A sum of squares for the Hubbard model on a triangle

The operator cᵢσ removes an electron of spin σ, with nᵢσ = c†ᵢσcᵢσ and nᵢ = nᵢ↑ + nᵢ↓. Summing over both spins, over all sites and over the bonds 1–2, 1–3, 2–3, H = −Σ t(c†ᵢσcⱼσ + h.c.) + Σ U nᵢ↑nᵢ↓. There are N particles. Enclose the lowest eigenvalue E₀ for
  (a) t = 1 on 1–3 and −2 elsewhere; U = 2; N = 4
  (b) t = 1; U = −4; N = 2

Bounds are rounded outwards (lower ones down, upper ones up). Unless stated otherwise, percentages come from the rounded numbers as printed.

(a) The aim is to write the energy as a constant plus squares A†A, whose means cannot be negative. H is unchanged by complex conjugation, ↑ ↔ ↓ and the site permutation (1 3). Average the ground state over the group that these generate, and write ≃ between operators that then have equal means. Then H ≃ 16c†₁↑c₂↑ − 4c†₁↑c₃↑ + 4n₁↑n₁↓ + 2n₂↑n₂↓. Take
  A₁ = 10c†₁↑ − 11c†₂↑ + 4c†₃↑ + 2n₂↓c†₂↑
    A₁†A₁ = 237 − 100n₁↑ − 121n₂↑ − 40n₂↓ − 16n₃↑ + 40n₂↑n₂↓ + (110c†₁↑c₂↑ − 40c†₁↑c₃↑ + 44c†₂↑c₃↑ − 20n₂↓c†₁↑c₂↑ − 8n₂↓c†₂↑c₃↑ + h.c.) ≃ 237 − 116n₁↑ − 161n₂↑ + 308c†₁↑c₂↑ − 80c†₁↑c₃↑ + 40n₂↑n₂↓ − 56n₂↑c†₁↓c₂↓
  A₂ = 3c₂↓c₁↑ + 4c₂↓c₂↑ − 4c₃↑c₂↓ (a D condition, as squares of pairs cc are called)
    A₂†A₂ = 9n₁↑n₂↓ + 16n₂↑n₂↓ + 16n₂↓n₃↑ + (12n₂↓c†₁↑c₂↑ + 12n₂↓c†₁↑c₃↑ + 16n₂↓c†₂↑c₃↑ + h.c.) ≃ 25n₁↑n₂↓ + 16n₂↑n₂↓ + 56n₂↑c†₁↓c₂↓ + 24n₂↑c†₁↓c₃↓
  A₃ = c†₁↑c†₁↓ (a Q condition, as squares of pairs c†c† are called)
    A₃†A₃ = 1 − n₁↑ − n₁↓ + n₁↑n₁↓ ≃ 1 − 2n₁↑ + n₁↑n₁↓
  A₄ = 4c†₁↑c₂↓ − 4c†₂↑c₂↓ + 3c†₃↑c₂↓ (a G condition, as squares of one-body operators are called)
    A₄†A₄ = 41n₂↓ − 16n₁↑n₂↓ − 16n₂↑n₂↓ − 9n₂↓n₃↑ + (16n₂↓c†₁↑c₂↑ − 12n₂↓c†₁↑c₃↑ + 12n₂↓c†₂↑c₃↑ + h.c.) ≃ 41n₂↑ − 25n₁↑n₂↓ − 16n₂↑n₂↓ + 56n₂↑c†₁↓c₂↓ − 24n₂↑c†₁↓c₃↓
  (Σn − 4) ≃ −4 + 4n₁↑ + 2n₂↑, whose mean is 0
Let W = 2A₁†A₁ + A₂†A₂ + 160A₃†A₃ + A₄†A₄ + 138(Σn − 4), and compare it with the energy term by term:
operator | coefficient in W | in 40H
c†₁↑c₂↑ | 2·308 = 616 | 640
c†₁↑c₃↑ | 2·(−80) = −160 | −160
n₁↑n₁↓ | 160 | 160
n₂↑n₂↓ | 2·40 + 16 − 16 = 80 | 80
n₁↑ | 2·(−116) + 160·(−2) + 138·4 = 0 | 0
n₂↑c†₁↓c₂↓ | 2·(−56) + 56 + 56 = 0 | 0
n₂↑ | 2·(−161) + 41 + 138·2 = −5 | 0
n₁↑n₂↓ | 25 − 25 = 0 | 0
n₂↑c†₁↓c₃↓ | 24 − 24 = 0 | 0
1 | 2·237 + 160 + 138·(−4) = 82 | 0
So 40H ≃ W − 82 + 5n₂↑ + 24c†₁↑c₂↑. As ⟨W⟩ ≥ 0 and products of n's have means in [0, 1] and the other terms in [−½, ½], E₀ ≥ (−82 − 12)/40 = −2.35.

For an upper bound, take the state (unnormalized; a ket lists its sites' occupations 0, ↑, ↓ or 2, and its own creation operators stand in the order of those sites, ↑ before ↓):
  2|220⟩ − 5|2↑↓⟩ + 5|2↓↑⟩ + 7|202⟩ − 4|↑2↓⟩ − 5|↑↓2⟩ + 4|↓2↑⟩ + 5|↓↑2⟩ + 2|022⟩ on sites 1, 2 and 3, with ⟨c†₁↑c₂↑⟩ = ⟨c†₁↓c₂↓⟩ = ⟨c†₂↑c₃↑⟩ = ⟨c†₂↓c₃↓⟩ = −65/189, ⟨c†₁↑c₃↑⟩ = ⟨c†₁↓c₃↓⟩ = −41/189, ⟨n₁↑n₁↓⟩ = ⟨n₃↑n₃↓⟩ = 103/189, ⟨n₂↑n₂↓⟩ = 40/189
This gives 16·(−65/189) − 4·(−41/189) = −292/63 from the hopping and 4·(103/189) + 2·(40/189) = 164/63 from the interaction. So ⟨H⟩ = −128/63 ≤ −2.0317.

Hence −2.35 ≤ E₀ ≤ −2.0317, a gap of 6.9% of the energy that the trial state gains by hopping (4.635). Numerically (uncertified) E₀ ≈ −2.0363, so the lower bound has 99% of the slack. Of the unrounded lower bound's slack in the ground state, in shares rounded to add up, the squares in turn hold 9%, 14%, 28%, under 1%, and the leftover terms 49%.

(b) H is unchanged by complex conjugation, ↑ ↔ ↓ and the site permutations (1 2 3) and (1 2). Average the ground state over the group that these generate, and write ≃ between operators that then have equal means. Then H ≃ −12c†₁↑c₂↑ − 12n₁↑n₁↓. Take
  A₁ = 6n₁↓ + 11n₂↑ − 3n₃↓ − 7c†₁↓c₂↓ − 2c†₁↓c₃↓ − c†₂↑c₃↑ − 2c†₂↓c₃↓ + c†₃↑c₁↑ + 3c†₃↑c₂↑ + c†₃↓c₁↓ − 7n₂↑n₂↓
    A₁†A₁ = n₁↑ + 37n₁↓ + 130n₂↑ + 49n₂↓ + n₃↑ + 17n₃↓ − n₁↑n₃↑ + 132n₁↓n₂↑ − 49n₁↓n₂↓ − 41n₁↓n₃↓ − 105n₂↑n₂↓ − 10n₂↑n₃↑ − 66n₂↑n₃↓ − 4n₂↓n₃↓ − 84n₁↓n₂↑n₂↓ + 42n₂↑n₂↓n₃↓ + (3c†₁↑c₂↑ − 42c†₁↓c₂↓ − 15c†₁↓c₃↓ − 11c†₂↑c₃↑ + 14c†₂↓c₃↓ + 6n₁↓c†₁↑c₃↑ + 12n₁↓c†₂↑c₃↑ − 26n₁↓c†₂↓c₃↓ + 11n₂↑c†₁↑c₃↑ − 77n₂↑c†₁↓c₂↓ − 11n₂↑c†₁↓c₃↓ − 8n₂↑c†₂↓c₃↓ + 7n₂↓c†₂↑c₃↑ − 3n₃↑c†₁↑c₂↑ − 3n₃↓c†₁↑c₃↑ + 17n₃↓c†₁↓c₂↓ − 6n₃↓c†₂↑c₃↑ + 7c†₁↑c†₁↓c₃↑c₂↓ − 2c†₁↑c†₁↓c₃↓c₃↑ − 2c†₁↑c†₂↓c₃↓c₃↑ − c†₁↑c†₃↓c₃↑c₁↓ − 21c†₁↓c†₂↑c₃↑c₂↓ + 7c†₁↓c†₂↑c₃↓c₃↑ − 7c†₁↓c†₃↑c₂↓c₂↑ − 5c†₁↓c†₃↑c₃↓c₂↑ − 6c†₂↑c†₂↓c₃↓c₃↑ − 2c†₂↑c†₃↓c₃↑c₂↓ − 7n₂↑n₂↓c†₁↑c₃↑ + 7n₂↑n₂↓c†₁↓c₃↓ + h.c.) ≃ 235n₁↑ − 102c†₁↑c₂↑ − 105n₁↑n₁↓ − 105n₁↑n₂↑ + 66n₁↑n₂↓ − 162n₁↑c†₁↓c₂↓ − 2n₁↑c†₂↑c₃↑ + 2n₁↑c†₂↓c₃↓ − 16c†₁↑c†₁↓c₂↓c₂↑ − 18c†₁↑c†₁↓c₃↓c₂↑ − 6c†₁↑c†₂↓c₂↑c₁↓ + 32c†₁↑c†₂↓c₃↑c₁↓ − 42n₁↑n₁↓n₂↑
  A₂ = 16c†₁↑c₁↓ − 8c†₁↑c₂↓ + c†₂↑c₁↓ − c†₂↑c₃↓ + 2c†₃↑c₁↓ (a G condition)
    A₂†A₂ = 261n₁↓ + 64n₂↓ + n₃↓ − 256n₁↑n₁↓ − 64n₁↑n₂↓ − n₁↓n₂↑ − 4n₁↓n₃↑ − n₂↑n₃↓ − (128c†₁↓c₂↓ + c†₁↓c₃↓ − 128n₁↑c†₁↓c₂↓ + 16n₁↓c†₁↑c₂↑ + 32n₁↓c†₁↑c₃↑ + 2n₁↓c†₂↑c₃↑ − n₂↑c†₁↓c₃↓ − 8c†₁↑c†₁↓c₂↓c₂↑ + 16c†₁↑c†₁↓c₃↑c₂↓ + 16c†₁↑c†₃↓c₂↑c₁↓ + 8c†₁↑c†₃↓c₂↓c₂↑ + 2c†₁↓c†₂↑c₃↓c₃↑ + h.c.) ≃ 326n₁↑ − 258c†₁↑c₂↑ − 256n₁↑n₁↓ − 70n₁↑n₂↓ + 160n₁↑c†₁↓c₂↓ − 2n₁↑c†₂↓c₃↓ + 16c†₁↑c†₁↓c₂↓c₂↑ + 20c†₁↑c†₁↓c₃↓c₂↑ − 32c†₁↑c†₂↓c₃↑c₁↓
  (Σn − 2) ≃ −2 + 6n₁↑, whose mean is 0
Let W = A₁†A₁ + A₂†A₂ − 94(Σn − 2):
operator | in W | in 30H
c†₁↑c₂↑ | −102 − 258 = −360 | −360
n₁↑n₁↓ | −105 − 256 = −361 | −360
n₁↑ | 235 + 326 − 94·6 = −3 | 0
n₁↑n₂↓ | 66 − 70 = −4 | 0
n₁↑n₂↑ | −105 | 0
n₁↑c†₂↓c₃↓ | 2 − 2 = 0 | 0
n₁↑c†₂↑c₃↑ | −2 | 0
n₁↑c†₁↓c₂↓ | −162 + 160 = −2 | 0
n₁↑n₁↓n₂↑ | −42 | 0
c†₁↑c†₁↓c₃↓c₂↑ | −18 + 20 = 2 | 0
c†₁↑c†₂↓c₃↑c₁↓ | 32 − 32 = 0 | 0
c†₁↑c†₁↓c₂↓c₂↑ | −16 + 16 = 0 | 0
c†₁↑c†₂↓c₂↑c₁↓ | −6 | 0
1 | −94·(−2) = 188 | 0
So 30H ≃ W − 188 + 3n₁↑ + n₁↑n₁↓ + 105n₁↑n₂↑ + 4n₁↑n₂↓ + 2n₁↑c†₁↓c₂↓ + 2n₁↑c†₂↑c₃↑ − 2c†₁↑c†₁↓c₃↓c₂↑ + 6c†₁↑c†₂↓c₂↑c₁↓ + 42n₁↑n₁↓n₂↑. Thus E₀ ≥ (−188 − 1 − 1 − 1 − 3)/30 = −97/15 ≥ −6.4667.

For an upper bound, take the state:
  2|200⟩ + |↑↓0⟩ + |↑0↓⟩ − |↓↑0⟩ − |↓0↑⟩ + 2|020⟩ + |0↑↓⟩ − |0↓↑⟩ + 2|002⟩ on sites 1, 2 and 3, with ⟨c†₁↑c₂↑⟩ = ⟨c†₁↓c₂↓⟩ = ⟨c†₁↑c₃↑⟩ = ⟨c†₁↓c₃↓⟩ = ⟨c†₂↑c₃↑⟩ = ⟨c†₂↓c₃↓⟩ = 5/18, ⟨n₁↑n₁↓⟩ = ⟨n₂↑n₂↓⟩ = ⟨n₃↑n₃↓⟩ = 2/9
This gives −12·(5/18) = −10/3 from the hopping and −12·(2/9) = −8/3 from the interaction. So ⟨H⟩ = −6.

Hence −6.4667 ≤ E₀ ≤ −6, a gap of 14% of the energy that the trial state gains by hopping (3.333). Numerically E₀ ≈ −6.0000, so the lower bound has all of the slack. The squares hold 39%, 10%, and the leftover terms 51%.